Josephson array at offset charge 1/2 on the hexagonal diamond lattice: moment bootstrap

On the infinite hexagonal diamond lattice (puckered honeycomb layers, joined by axial bonds), each site has a phase θ and an integer charge n = −i∂/∂θ. A site has 3 layer bonds and 1 axial bond. With ν = n − 1/2 and θ_ij = θ_i − θ_j,
H = ½ Σ ν_i² − (1/8) Σ_layer cos θ_ij − (1/32) Σ_axial cos θ_ij.
Bound the ground-state energy per site, e.

Bounds and proved ranges are rounded outwards (lower ends down, upper ends up). Gaps come from the rounded bounds.

A first lower bound is an uncertainty relation. Let C + iS = (1/8) Σ_layer exp i(θ − θ_j) + (1/32) exp i(θ − θ_axial) around a site, so that C² + S² ≤ 169/1024. For A = ν − i(3/4)S, A†A ≥ 0 reads ν² ≥ ¾C − (9/16)S². A site's energy is at least ½ν² − ½C ≥ (9/32)C² − (1/8)C − 1521/32768, so e ≥ −0.061. Using instead ν² ≥ 1/4 and C ≤ 13/32 gives −5/64.

Trial states give the upper bounds 0.0632 from a mean-field product with ⟨n⟩ = 0.50 and |⟨exp iθ⟩| = 0.60; 0.0600 from a product of clusters of 4 sites.

The bootstrap works with the moments of a large periodic lattice's ground state, which stays a ground state when averaged over the space group, complex conjugation, the global phase and (θ, ν) → (−θ, −ν). Let 1 be a neighbour of site 0 across a layer bond and 2 be a neighbour across an axial bond, with a prime for another such neighbour, and average over the choices. Products are Weyl-ordered. Then
e = ½⟨ν²⟩ − (3/16)⟨cos(θ₀ − θ₁)⟩ − (1/64)⟨cos(θ₀ − θ₂)⟩.
Minimizing this under constraints that the ground state obeys gives a lower bound. For any operators O, the matrix ⟨O†O′⟩ is positive (positivity), and ⟨[H, O]⟩ = 0 (stationarity). As no O can lower the energy, the matrix G(O, O′) = ½⟨O†[H, O′] + O′†[H, O]⟩ is positive too (stability). For example,
⟨[H, ν₀ exp i(θ₀ − θ₁)]⟩ = −1/16 − (1/8)⟨cos(θ₁ − θ₁′)⟩ − (1/64)⟨cos(θ₁ − θ₂)⟩ − ⟨ν₀ν₁ cos(θ₀ − θ₁)⟩ + ⟨ν₀² cos(θ₀ − θ₁)⟩ + (1/16)⟨cos(2θ₀ − 2θ₁)⟩ + (1/8)⟨cos(2θ₀ − θ₁ − θ₁′)⟩ + (1/64)⟨cos(2θ₀ − θ₁ − θ₂)⟩ = 0
⟨[H, ν₀ exp i(θ₀ − θ₂)]⟩ = −1/64 − (3/16)⟨cos(θ₁ − θ₂)⟩ − ⟨ν₀ν₂ cos(θ₀ − θ₂)⟩ + ⟨ν₀² cos(θ₀ − θ₂)⟩ + (1/64)⟨cos(2θ₀ − 2θ₂)⟩ + (3/16)⟨cos(2θ₀ − θ₁ − θ₂)⟩ = 0
G(ν, ν) = (3/16)⟨cos(θ₀ − θ₁)⟩ + (1/64)⟨cos(θ₀ − θ₂)⟩
G(exp(iθ), exp(iθ)) = 1/2
G(ν exp(iθ), ν exp(iθ)) = 1/8 + (3/2)⟨ν²⟩ + (3/16)⟨cos(θ₀ − θ₁)⟩ + (1/64)⟨cos(θ₀ − θ₂)⟩
G(exp(iθ), ν exp(iθ)) = 1/4 + ⟨ν²⟩

The first rung is positivity for the operators 1, ν₀, and ν_j and exp ±iθ_0j for the 4 neighbours j of site 0. Later rungs add stationarity and stability, which grow with the moments in use, and these groups of operators (not counting any that the first rung has):
phases (17 operators): exp iθ within two steps
far (36 operators): ν and exp iθ_ij on bonds with an end within one step
two-step (36 operators): exp iθ_ik for two-step paths ijk that contain site 0
doubles (44 operators): exp 2iθ_ij on bonds at site 0, and exp ±i(θ_ji + θ_jk) for paths ijk that contain site 0
kicks (26 operators): exp iθ_i times 1, ν_i, ν_j or exp iθ_ij on the same bonds
currents (16 operators): ν_i exp ±iθ_ij there
integers: ⟨O†N(N − 1)O′⟩ is positive for phase factors O, as N = n₀ or n₀ + n_j is a whole number
Each dual certificate is checked in interval arithmetic. Its residual is controlled by a priori bounds from ⟨ν²⟩ ≤ 0.66, which holds because e is at most the energy of n = 0.

Each row keeps the earlier constraints. Where there was a choice, the first column shows the gap that each candidate would leave, and the best was taken. Gaps to 0.0600 are relative to the best trial state's gain over the state n = 0, which is 1/8 − 0.0600 = 0.0650.
gap if added | added | moments | largest matrix | e ≥ | gap | seconds (other candidates excluded)
– | first rung | 13 | 14 | −0.0439 | 160% | 0.01
phases 160%, far 154%, two-step 141%, doubles 135%, kicks 123%, currents 123%, integers 94%, stationarity 160%, stability 160% | integers | 61 | 14 | −0.0014 | 94% | 0.02
phases 94%, far 88%, two-step 81%, doubles 72%, kicks 43%, currents 42%, stationarity 94%, stability 94% | currents | 68 | 30 | 0.0329 | 42% | 0.03
phases 36%, far 34%, two-step 27%, doubles 37%, kicks 36%, stationarity 42%, stability 41% | two-step | 224 | 66 | 0.0427 | 27% | 0.2
phases 27%, far 26%, doubles 26%, kicks 27%, stationarity 27%, stability 27% | far | 327 | 102 | 0.0432 | 26% | 0.2
phases 26%, doubles 25%, kicks 26%, stationarity 25%, stability 26% | doubles | 561 | 146 | 0.0440 | 25% | 1
phases 25%, kicks 25%, stationarity 24%, stability 24% | stationarity | 561 | 146 | 0.0447 | 24% | 0.8
phases 24%, kicks 24%, stability 23% | stability | 792 | 146 | 0.0450 | 23% | 2
phases 23%, kicks 23% | phases | 792 | 146 | 0.0450 | 23% | 2
– | kicks | 818 | 146 | 0.0451 | 23% | 3
The last rung has 76 stationarity equations. Its gap is 114% without integers, 27% without currents, 25% without far, 24% without two-step, 24% without doubles, 24% without stability and still 23% without any one of stationarity, kicks or phases.

Some optimal moments of the first and last rungs follow. They are uncertified, and quantities at an optimum use their unrounded values. Extremizing a moment on the last rung, with the energy held below the best trial state's, proves a range for it. A dash marks a first-rung moment that isn't in e.
moment | first rung | last rung | proved range
⟨ν²⟩ | 0.066 | 0.267 | 0.254 to 0.314
⟨cos(θ₀ − θ₁)⟩ | 0.38 | 0.44 | 0.32 to 0.49
⟨cos(θ₀ − θ₂)⟩ | 0.36 | 0.37 | −0.42 to 0.50
⟨ν₀ν₁⟩ | – | −0.05 | −0.15 to 0.08
⟨cos(2θ₀ − 2θ₁)⟩ | – | 0.01 | −0.04 to 0.09
At the last optimum, G(exp(iθ), ν exp(iθ))² ≤ G(exp(iθ), exp(iθ)) G(ν exp(iθ), ν exp(iθ)) reads 0.517² ≤ 0.500 × 0.614. In all, 0.0451 ≤ e ≤ 0.0600.

With integers, currents, two-step, far and doubles added, at other Josephson couplings:
factor | e ≥ | trial state's e | ⟨ν²⟩
1/4 | 0.1066 | 0.1110 | 0.249 to 0.267
1/2 | 0.0870 | 0.0954 | 0.249 to 0.290
2 | −0.056 | −0.026 | 0.25 to 0.48
4 | −0.291 | −0.242 | 0.28 to 0.73